Local-energy lower bounds in the Pᵉ sector of charges −2, −3, +4 with masses 4, 1, ∞

Particles 1, 2 and 3 have charges −2, −3, +4 and masses 4, 1, ∞, and move in continuous space. With ħ = 1,
H = p₁²/8 + p₂²/2 − 8/r₁ − 12/r₂ + 6/r₁₂,
where r₁ and r₂ are measured from particle 3.
The Pᵉ sector has L = 1 and even parity. It has no s orbitals, so its continuum starts at E∞ = −32, the 2p energy of the pair (1, 3). Bound the bottom E₁ of its spectrum from below without knowing any higher level, with gaps relative to the binding energy B = E∞ − E₁.

Bounds and the final range are rounded outwards (lower ends down, upper ends up). Gaps come from the printed numbers.

Barta's inequality. Every function of the sector with L_z = 1 is A times a function of r₁, r₂, r₁₂, with wⱼ = xⱼ + iyⱼ and A = w₁z₂ − z₁w₂. Take φ = N exp(−S) with N = A, which needn't be normalizable. Writing ψ = φf gives ⟨H⟩ = ∫ |φ|² Σᵢ|∇ᵢf|²/(2mᵢ) + ⟨Hφ/φ⟩, so E₁ is at least the infimum of the local energy Hφ/φ = V + Σᵢ(ΔᵢS − |∇ᵢS|² + 2∇ᵢS·∇ᵢN/N)/(2mᵢ), as the kinetic energy annihilates N. The poles of the potential V cancel if S's slope in each distance is exactly that pair's reduced mass times its attraction, divided by 1 plus the order of N's zero where that pair meets, here 4 × 8/2, 1 × 12/2 and −0.8 × 6/2. That gives S₀ = 16r₁ + 6r₂ − 2.4r₁₂ and, with θᵢ the angle at particle i,
Hφ/φ = −53.6 + 9.6 cos θ₁ + 14.4 cos θ₂.
This is least on a straight line, since a stationary triangle would need all three cosines' coefficients to share a strict sign. With particle 1, 2 or 3 in the middle it is −48.8, −58.4 or −29.6, so E₁ ≥ −58.4. Dropping the repulsion gives −50, which is better. From above, 126 Hylleraas terms give E₁ ≤ −36.9372, which sets the scale B ≈ 4.937.

Cubic corrections. Take S = S₀ + P/(ℓ² + r₁² + r₂²) with ℓ = 0.3, where the cubic P leaves those slopes unchanged wherever two particles meet. Hφ/φ is concave in P, so the best P solves a convex problem. Its terms were dropped one at a time, always the one least missed on a sample of triangles. The table admits them in the reverse order, and gives the best bound so far:
term added | E₁ ≥ | gap/B
r₂(r₁² − r₁₂²) | −58.4 | 4.3
r₂² | −58.4 | 4.3
r₁³ | −56.6 | 4.0
r₂³ | −46.96 | 2.0
r₁(r₂² − r₁₂²) | −44.71 | 1.6
[r₁r₂(r₁ + r₂ − r₁₂) + r₁₂(r₁² + r₂²)/2] | −44.5 | 1.5
r₁₂³ | −41.9 | 1.0
r₁² | −40.69 | 0.76
r₁₂(r₁² − r₂²) | −40.48 | 0.72
r₁₂² | −40.43 | 0.71
With all the terms, ℓ = 0.1 gives −41.26, ℓ = 0.7 gives −40.28 and ℓ = 2 gives −42.87.

Certificates. Clearing denominators turns Hφ/φ − E into a polynomial of degree 11, and its Bernstein coefficients are checked to be nonnegative on boxes of size and shape that cover all triangles, however large. With P's coefficients rounded, which can cost a little,
P = 0.82r₂² − 4r₁³ − 2.1r₂³ − 2r₂(r₁² − r₁₂²) proves E₁ ≥ −47.5;
P = 0.7r₂² − 2.3r₁³ − 1.7r₂³ − 0.55r₁(r₂² − r₁₂²) − 1.6r₂(r₁² − r₁₂²) proves E₁ ≥ −45.05;
P = 0.927r₁² + 0.773r₂² − 4.59r₁³ − 3.29r₂³ − 1.3r₁₂³ − 2.03r₁(r₂² − r₁₂²) − 2.74r₂(r₁² − r₁₂²) + 2.03[r₁r₂(r₁ + r₂ − r₁₂) + r₁₂(r₁² + r₂²)/2] proves E₁ ≥ −40.75. On a few triangles, the local energy of S₀ compares as follows with that for the last P, whose three parts use the unrounded slopes:
r₁, r₂, r₁₂ | Hφ/φ for S₀ | S's three slopes | V | terms linear in S | quadratic term | Hφ/φ
0.1, 0.2, 0.1 | −48.8 | 16.0, 5.37, −1.53 | −80.00 | 93.47 | −45.72 | −32.25
0.1, 0.2, 0.2 | −38.6 | 16.1, 5.81, −1.30 | −110.0 | 118.6 | −42.5 | −33.9
0.1, 0.2, 0.3 | −29.6 | 16.6, 6.65, −1.62 | −120.00 | 132.85 | −40.60 | −27.75
0.2, 0.1, 0.1 | −58.4 | 14.6, 6.16, −1.63 | −100.0 | 116.9 | −51.5 | −34.6
0.2, 1, 1 | −38.5 | 16.0, 2.55, 0.292 | −46.0 | 45.1 | −36.0 | −36.9
0.3, 0.4, 0.5 | −36.3 | 14.1, 4.50, −0.223 | −44.67 | 40.09 | −33.66 | −38.24
0.4, 0.5, 0.1 | −48.8 | 13.8, 4.07, −1.58 | 16.000 | −5.326 | −32.626 | −21.952
0.5, 0.2, 0.4 | −49.2 | 11.7, 6.29, −0.511 | −61.0 | 69.1 | −36.6 | −28.5

What holds the cubic bound down at ℓ = 0.3. The dual optimum (uncertified) is a distribution over the triangles where Hφ/φ is least. Each row merges nearby triangles and shows the heaviest:
weight | r₁, r₂, r₁₂
49% | 0.206, 0.401, 0.518
15% | ≈ 0, 0.392, 0.392 (flat)
13% | infinitely large, as 1.00 : 1.00 : ≈ 0 (flat)
11% | infinitely large, as 0.78 : 0.31 : 1.00
8% | infinitely large, as 1.00 : ≈ 0 : 1.00 (flat)
3% | 0.164, 0.164, ≈ 0 (flat)
1% | all others

Higher degrees. Take S = S₀ + P/(ℓ² + r₁² + r₂²)ⁿ, with P of degree 2n + 1 and ℓ from a coarse scan:
n | coefficients | ℓ | E₁ ≥ | gap/B | seconds
1 | 10 | 0.7 | −40.28 | 0.68 | 0.6
2 | 40 | 0.4 | −37.187 | 0.051 | 9
3 | 98 | 0.3 | −36.9639 | 0.0054 | 50
So −36.9639 ≤ E₁ ≤ −36.9372. The binding energy lies between 4.9372 and 4.9639.